Two-electron density-matrix bounds for the aminomethyl radical (H₂CNH₂) with C–N at 2.4 Å, (7e, 7o)

The model geometry is Cs, with these bond lengths in Å: C–N 1.39; C–H1, C–H2 1.09; N–H3, N–H4 1.01. Angles: H1–C–N 116°, H3–N–C 116°. Dihedrals: H1–C–N–H3 40°, H2–C–N–H3 −174°. From there C–N is set to 2.4 Å, the pieces moving rigidly. H is the Coulomb Hamiltonian of 7 electrons in the 7 natural orbitals of a ²A′ CASSCF/cc-pVDZ solution, with 5 inner orbitals (4 a′, 1 a″) kept full. This finite model is defined by its integrals in double precision, and its lower bounds say nothing about the continuum.

Orbitals (Cs labels; main atomic weights):
1 (a′): σ(C–H); C 2s 49%, H1/H2 1s 42%
2 (a″): σ(C–H); C 2p 54%, H1/H2 1s 45%
3 (a′): σ(C–N); N 2p 52%, C 2p 37%
4 (a′): C 2p
5 (a′): σ*(C–N); N 2p 44%, C 2p 41%
6 (a′): σ*(C–H); H1/H2 1s 53%, C 2s 28%
7 (a″): σ*(C–H); H1/H2 1s 55%, C 2p 42%

The determinant Φ with occupations |2221000⟩ and unpaired spins up lies at −94.3832 hartree. E is H's lowest doublet eigenvalue, in millihartree (mEh) from there, and −E will be called the correlation energy. How closely does each positivity condition bound E, and what does it forbid?

Energy bounds are rounded outwards (lower ones down, upper ones up). The gaps and percentages that follow come from the printed numbers, and are rounded down where marked ≥.

⟨H⟩ is linear in the one- and two-electron density matrices (the moments), so its minimum under conditions that every state obeys is a lower bound, here certified in interval arithmetic. The minimizing moments are called the optimum. With annihilators a, occupations n = a†a and their total N, ⟨B†B⟩ ≥ 0 for any linear combination B of monomials aa (D), a†a† (Q) or a†a (G). For aaa (T1) or a†aa (T2), the three-electron terms cancel in ⟨B†B + BB†⟩ ≥ 0. With S_z = S = 1/2, the sum rules are ⟨X(N↑ − 4)⟩ = ⟨X(N↓ − 3)⟩ = ⟨XS₊⟩ = 0 for X = 1 or a†a. They fix 6 ↑↑, 12 ↑↓ and 3 ↓↓ electron pairs, and 3, 12 and 6 hole pairs. The 923 distinct moments fill blocks of these sizes.
operators | A′ | A″
D, Q, ΔS_z = 0 | 29 | 20
D, Q, ΔS_z = ±1 | 11 | 10
G, ΔS_z = 0 | 58 | 40
G, ΔS_z = ±1 | 29 | 20
T1, ΔS_z = ±1/2 | 75 | 72
T1, ΔS_z = ±3/2 | 15 | 20
T2, ΔS_z = ±1/2 | 260 | 230
T2, ΔS_z = ±3/2 | 75 | 72

H couples Φ by V = 189 mEh to a function with occupations |2201200⟩ that lies Δ = 324 above it, so those two alone reach about Δ/2 − √(V² + Δ²/4) = −87. Full CI (404 ²A′ functions) gives a state Ψ with the leading weights |2221000⟩ 0.738, |2201200⟩ 0.158, |2211100⟩ 0.069, |2210200⟩ 0.0048, |1121011⟩ 0.0046, |2202100⟩ 0.0035 and occupations 1.981, 1.975, 1.590, 0.999, 0.412, 0.022, 0.021. Ψ proves E ≤ −140.486 and is numerically exact, so a lower bound's gap to that is its own slack. Among cheaper upper bounds, CISD (89 functions) gives −129.8, CISDT (239 functions) gives −133.8 and CISDTQ (361 functions) gives −140.370, with excitations counted by orbital occupations.

In the ladder, Pauli caps each spin orbital at one electron. An eigenvalue is the least value of a condition's mean square over B with coefficients of norm 1, and the last column has those below −10⁻⁵ of the next two conditions, at each optimum.
conditions | E ≥ | gap | gap over −E | seconds | eigenvalues
D | −2739 | 2598.514 | 1850% | 0.5 | Q −2.4, G −8.6
D+Pauli | −1823 | 1682.514 | 1198% | 0.6 | Q −1.0, G −3.4
DQ | −317.9 | 177.414 | 126% | 0.6 | G −0.78, T1 −0.26
DG | −159.14 | 18.654 | 13% | 0.8 | Q −0.056, T1 −0.057
DQG | −153.82 | 13.334 | 9.5% | 1 | T1 −0.010, T2 −0.016
DQG+T1 | −143.56 | 3.074 | 2.2% | 1.8 | T2 −0.0022
DQG+T2 | −140.735 | 0.249 | 0.18% | 9.1 | T1 −0.00004
DQG+T1+T2 | −140.733 | 0.247 | 0.18% | 7.5 | –

D alone lets orbital 2 [σ(C–H)] hold 3.38 electrons, and Pauli closes 35% of the D gap.

The D+Pauli optimum violates Q, for example on orbitals 1, 2 [σ(C–H)]. Take B₁ = a†₂↑a†₂↓ and B₂ = a†₁↑a†₁↓.
rounded mean of | Ψ | D+Pauli
B₁†B₁ = (1−n₂↑)(1−n₂↓) = 1 − n₂↑ − n₂↓ + n₂↑n₂↓ | 0.007 | 0.621
B₂†B₂ = (1−n₁↑)(1−n₁↓) = 1 − n₁↑ − n₁↓ + n₁↑n₁↓ | 0.003 | 0.097
B₁†B₂ = a₂↓a₂↑a†₁↑a†₁↓ = a†₁↑a†₁↓a₂↓a₂↑ | 0.004 | −1.320
In the last column the cross term's size exceeds the Cauchy–Schwarz limit √(0.621×0.097) = 0.245. For B = B₁ + B₂, ⟨B†B⟩ = 0.621 + 0.097 − 2×1.320 = −1.922, against 0.018 in Ψ. In all, Q closes 89% of the D+Pauli gap. Imposing this 2×2 block alone gives E ≥ −1591, or 15% of the gain from Q. All of Q on these 2 orbitals gives E ≥ −1367, or 30% of that gain.

The DQ optimum violates G, for example on orbitals 5 [σ*(C–N)] and 6 [σ*(C–H)]. For B = a†₅↑a₆↓, B†B = (1−n₅↑)n₆↓ = n₆↓ − n₅↑n₆↓ has the mean 0.007 in Ψ, but −0.045 in that optimum. In all, G closes 92% of the DQ gap. Imposing this inequality alone gives E ≥ −317.4, or 0.3% of the gain from G. All of G on these 2 orbitals gives E ≥ −317.3, or 0.4% of that gain.

The DG optimum violates Q, for example on orbitals 1 [σ(C–H)], 3 [σ(C–N)] and 5 [σ*(C–N)]. Take B₁ = a†₃↓a†₅↑ and B₂ = a†₁↑a†₁↓.
rounded mean of | Ψ | DG
B₁†B₁ = (1−n₃↓)(1−n₅↑) = 1 − n₃↓ − n₅↑ + n₃↓n₅↑ | 0.013 | 0.012
B₂†B₂ = (1−n₁↑)(1−n₁↓) = 1 − n₁↑ − n₁↓ + n₁↑n₁↓ | 0.003 | 0.009
B₁†B₂ = a₅↑a₃↓a†₁↑a†₁↓ = a†₁↑a†₁↓a₅↑a₃↓ | 0.001 | 0.028
In the last column the cross term's size exceeds the Cauchy–Schwarz limit √(0.012×0.009) = 0.010. For B = B₁ − B₂, ⟨B†B⟩ = 0.012 + 0.009 − 2×0.028 = −0.035, against 0.014 in Ψ. In all, Q closes 29% of the DG gap. Imposing this 2×2 block alone gives E ≥ −158.99, or 2.8% of the gain from Q. All of Q on these 3 orbitals gives E ≥ −157.84, or 24% of that gain.

The DQG optimum violates T1, for example on orbitals 2 [σ(C–H)] and 6, 7 [σ*(C–H)]. Take B₁ = a₇↑a₆↓a₆↑ and B₂ = a₇↑a₂↓a₂↑ (braces are anticommutators).
rounded mean of | Ψ | DQG
{B₁†, B₁} = n₆↑n₆↓n₇↑ + (1−n₆↑)(1−n₆↓)(1−n₇↑) = 1 − n₆↑ − n₆↓ − n₇↑ + n₆↑n₆↓ + n₆↑n₇↑ + n₆↓n₇↑ | 0.9757 | 0.9830
{B₂†, B₂} = n₂↑n₂↓n₇↑ + (1−n₂↑)(1−n₂↓)(1−n₇↑) | 0.0033 | 0.0012
{B₁†, B₂} = [n₇↑ + (1−n₇↑)]a†₆↑a†₆↓a₂↓a₂↑ = a†₆↑a†₆↓a₂↓a₂↑ | −0.0459 | −0.0647
In the last column the cross term's size exceeds the Cauchy–Schwarz limit √(0.9830×0.0012) = 0.0343. For B = B₁ + 10B₂, ⟨B†B + BB†⟩ = 0.9830 + 100×0.0012 − 20×0.0647 = −0.1910, against 0.3877 in Ψ. In all, T1 closes 77% of the DQG gap. Imposing this 2×2 block alone gives E ≥ −153.63, or 1.9% of the gain from T1. All of T1 on these 3 orbitals gives E ≥ −153.61, or 2.0% of that gain.

The DQG optimum violates T2, for example on orbitals 1, 2 [σ(C–H)] and 6 [σ*(C–H)]. Take B₁ = a†₆↓a₂↓a₁↓ and B₂ = a†₂↑a₆↑a₁↓.
rounded mean of | Ψ | DQG
{B₁†, B₁} = n₁↓n₂↓(1−n₆↓) + (1−n₁↓)(1−n₂↓)n₆↓ = n₆↓ + n₁↓n₂↓ − n₁↓n₆↓ − n₂↓n₆↓ | 0.9762 | 0.9840
{B₂†, B₂} = n₁↓(1−n₂↑)n₆↑ + (1−n₁↓)n₂↑(1−n₆↑) | 0.0047 | 0.0008
{B₁†, B₂} = [n₁↓ + (1−n₁↓)]a†₂↑a†₂↓a₆↓a₆↑ = a†₂↑a†₂↓a₆↓a₆↑ | −0.0459 | −0.0647
In the last column the cross term's size exceeds the Cauchy–Schwarz limit √(0.9840×0.0008) = 0.0281. For B = B₁ + 10B₂, ⟨B†B + BB†⟩ = 0.9840 + 100×0.0008 − 20×0.0647 = −0.2300, against 0.5282 in Ψ. In all, T2 closes 98% of the DQG gap. Imposing this 2×2 block alone gives E ≥ −153.66, or 1.2% of the gain from T2. All of T2 on these 3 orbitals gives E ≥ −153.47, or 2.7% of that gain.

T2 closes 92% of the DQG+T1 gap. Its eigenvalue −0.0022 at that optimum belongs to B = 0.53 a†₁↑a₄↑a₁↓ − 0.28 n₄↑a₄↓ + 0.27 n₁↑a₄↓ − 0.21 a†₁↑a₄↑a₃↓ − 0.18 n₁↓a₄↓ + …

The optima's moments, here and above, are uncertified. In this selection, n with no arrow counts both spins, and S is an orbital's spin.
rounded mean of | Ψ | DQG+T1+T2 | DQG+T1 | DQG | DQ
n₁ | 1.981 | 1.981 | 1.980 | 1.972 | 1.851
n₂ | 1.975 | 1.975 | 1.971 | 1.969 | 1.828
n₃ | 1.590 | 1.590 | 1.590 | 1.590 | 1.373
n₄ | 0.999 | 0.999 | 0.999 | 0.997 | 0.969
n₅ | 0.412 | 0.412 | 0.414 | 0.416 | 0.688
n₆ | 0.022 | 0.023 | 0.024 | 0.029 | 0.152
n₇ | 0.021 | 0.021 | 0.022 | 0.027 | 0.138
a†₅↑a†₅↓a₃↓a₃↑ | −0.349 | −0.349 | −0.348 | −0.347 | −0.212
a†₇↑a†₇↓a₂↓a₂↑ | −0.065 | −0.065 | −0.068 | −0.070 | −0.197
a†₆↑a†₆↓a₁↓a₁↑ | −0.051 | −0.051 | −0.052 | −0.064 | −0.128
S₃·S₄ | −0.035 | −0.035 | −0.034 | −0.036 | −0.087
S₄·S₅ | −0.035 | −0.035 | −0.034 | −0.036 | −0.043

So −140.733 ≤ E ≤ −140.486. CISD provably holds at least 129.8/153.82 ≥ 84.3% of the correlation energy by DQG, and 129.8/140.733 ≥ 92.2% by DQG+T1+T2.